Ground-state phase diagram of the hard-core lattice gas on the square lattice

The infinite square lattice consists of the integer points (x, y), with metric R² = x² + y². Each site has an occupation n = 0 or 1, and H = Σ V nᵢnⱼ − Σ μ nᵢ, counting each pair once, with couplings labelled by symmetry class. No two particles may form a pair of class 1, 2, 3, 4, 5 or 6.

class | R² | example | pairs per site
1 | 1 | (0,0) to (1,0) | 2
2 | 2 | (0,0) to (1,1) | 2
3 | 4 | (0,0) to (2,0) | 2
4 | 5 | (0,0) to (2,1) | 4
5 | 8 | (0,0) to (2,2) | 2
6 | 9 | (0,0) to (3,0) | 2
7 | 10 | (0,0) to (3,1) | 4
8 | 13 | (0,0) to (3,2) | 4

Bound the ground-state energy per site, E₀, for all real V₇, V₈ and μ.

With spatial averages θ = ⟨n⟩ and P = ⟨nᵢnⱼ⟩, the energy per site is E = −μθ + 4V₇P₇ + 4V₈P₈. An inequality that holds in every state of a small cluster can be averaged over all the cluster's symmetry images. That makes it a linear constraint on these moments in any configuration, periodic or not. Below, a, b, c, … are the values on a cluster's sites, in order, and brackets give the classes of their pairs.

On the 5-site cluster a (1,0), b (2,0), c (0,1), d (0,2), e (3,3) [ab, ac, ad, bc, bd, cd excluded; be, de in class 7; ae, ce in 8], L₁ = ⟨e(1−a)(1−b)(1−c)(1−d)⟩ = θ − 2P₇ − 2P₈ ≥ 0.
On the 14-site cluster a (0,−1), b (1,−1), c (2,−1), d (−1,0), e (0,0), f (1,0), g (2,0), k (−1,1), l (0,1), m (1,1), o (2,1), p (0,2), r (1,2), s (2,2) [79 pairs excluded; ar, bp, bs, cd, cr, do, gk, ks in 7; as, ck, cp, ds in 8], the integer N = a+b+c+d+e+f+g+k+l+m+o+p+r+s has ⟨N⟩ = 14θ and ⟨N²⟩ = 14θ + 16P₇ + 8P₈, so (N−1)(N−2) ≥ 0 gives L₂ = 1 − 14θ + 8P₇ + 4P₈ ≥ 0.
On a (0,−1), b (1,−1), c (2,−1), d (−1,0), e (0,0), f (1,0), g (2,0), k (3,0), l (−1,1), m (0,1), o (1,1), p (2,1), r (−1,2), s (0,2), t (1,2), u (2,2), v (0,3), add these lines, whose means follow the arrows:
  −(a + b + c + d + e + f + g + l + m + o + p + r + s + t + u) → −15θ
  ak + ar + at + bs + bu + cd + ct + dp + dv + gl + lu + pr → 12P₇
  au + br + cl + cs + du + gr → 6P₈
  cr − kv → 0, in a further class 11, with R² = 18
Over 52 allowed states the least sum is −1, so L₃ = 1 − 15θ + 12P₇ + 6P₈ ≥ 0.

These, with the obvious P₇ ≥ 0 and P₈ ≥ 0, enclose a polytope with 5 vertices. As E is linear, its least value at a vertex bounds E₀ from below.

vertex | k with Lₖ = 0 | θ | P₇ | P₈ | E
I | 1 | 0 | 0 | 0 | 0
II | 1, 2 | 1/10 | 1/20 | 0 | (2V₇ − μ)/10
III | 2, 3 | 1/12 | 1/48 | 0 | (V₇ − μ)/12
IV | 1, 2, 3 | 1/12 | 0 | 1/24 | (2V₈ − μ)/12
V | 3 | 1/15 | 0 | 0 | −μ/15

Periodic structures realize these:
I: the empty lattice.
II: particles only where 3x − y ≡ 0 mod 10 (10-site √10×√10 cell).
III: particles only where 3x − y ≡ 0 mod 12 (12-site cell).
IV: particles only where 3x + 2y ≡ 0 mod 12 (12-site cell).
V: particles only where 4x − y ≡ 0 mod 15 (15-site cell).

As all 5 are realized, the bound is always exact. A realized vertex is a ground state wherever no adjacent vertex (in brackets) is lower:
I: 2V₇ ≥ μ (II), 2V₈ ≥ μ (IV), μ ≤ 0 (V).
II: μ ≥ 2V₇ (I), μ ≥ 7V₇ (III), 10V₈ + μ ≥ 12V₇ (IV).
III: 7V₇ ≥ μ (II), 2V₈ ≥ V₇ (IV), μ ≥ 5V₇ (V).
IV: μ ≥ 2V₈ (I), 12V₇ ≥ 10V₈ + μ (II), V₇ ≥ 2V₈ (III), μ ≥ 10V₈ (V).
V: μ ≥ 0 (I), 5V₇ ≥ μ (III), 10V₈ ≥ μ (IV).

The last table starts from the box in which each moment has its own range, and admits the Lₖ by cluster size. It counts the region's vertices and those that a structure realizes. The searches whose results were kept took 0.4 s, with candidate clusters and inequalities already listed.

inequalities | vertices | realized | relative volume
none | 8 | 1 | 41500
up to 5 sites | 4 | 1 | 1730
up to 14 sites | 4 | 3 | 1.03
up to 17 sites | 5 | 5 | 1.00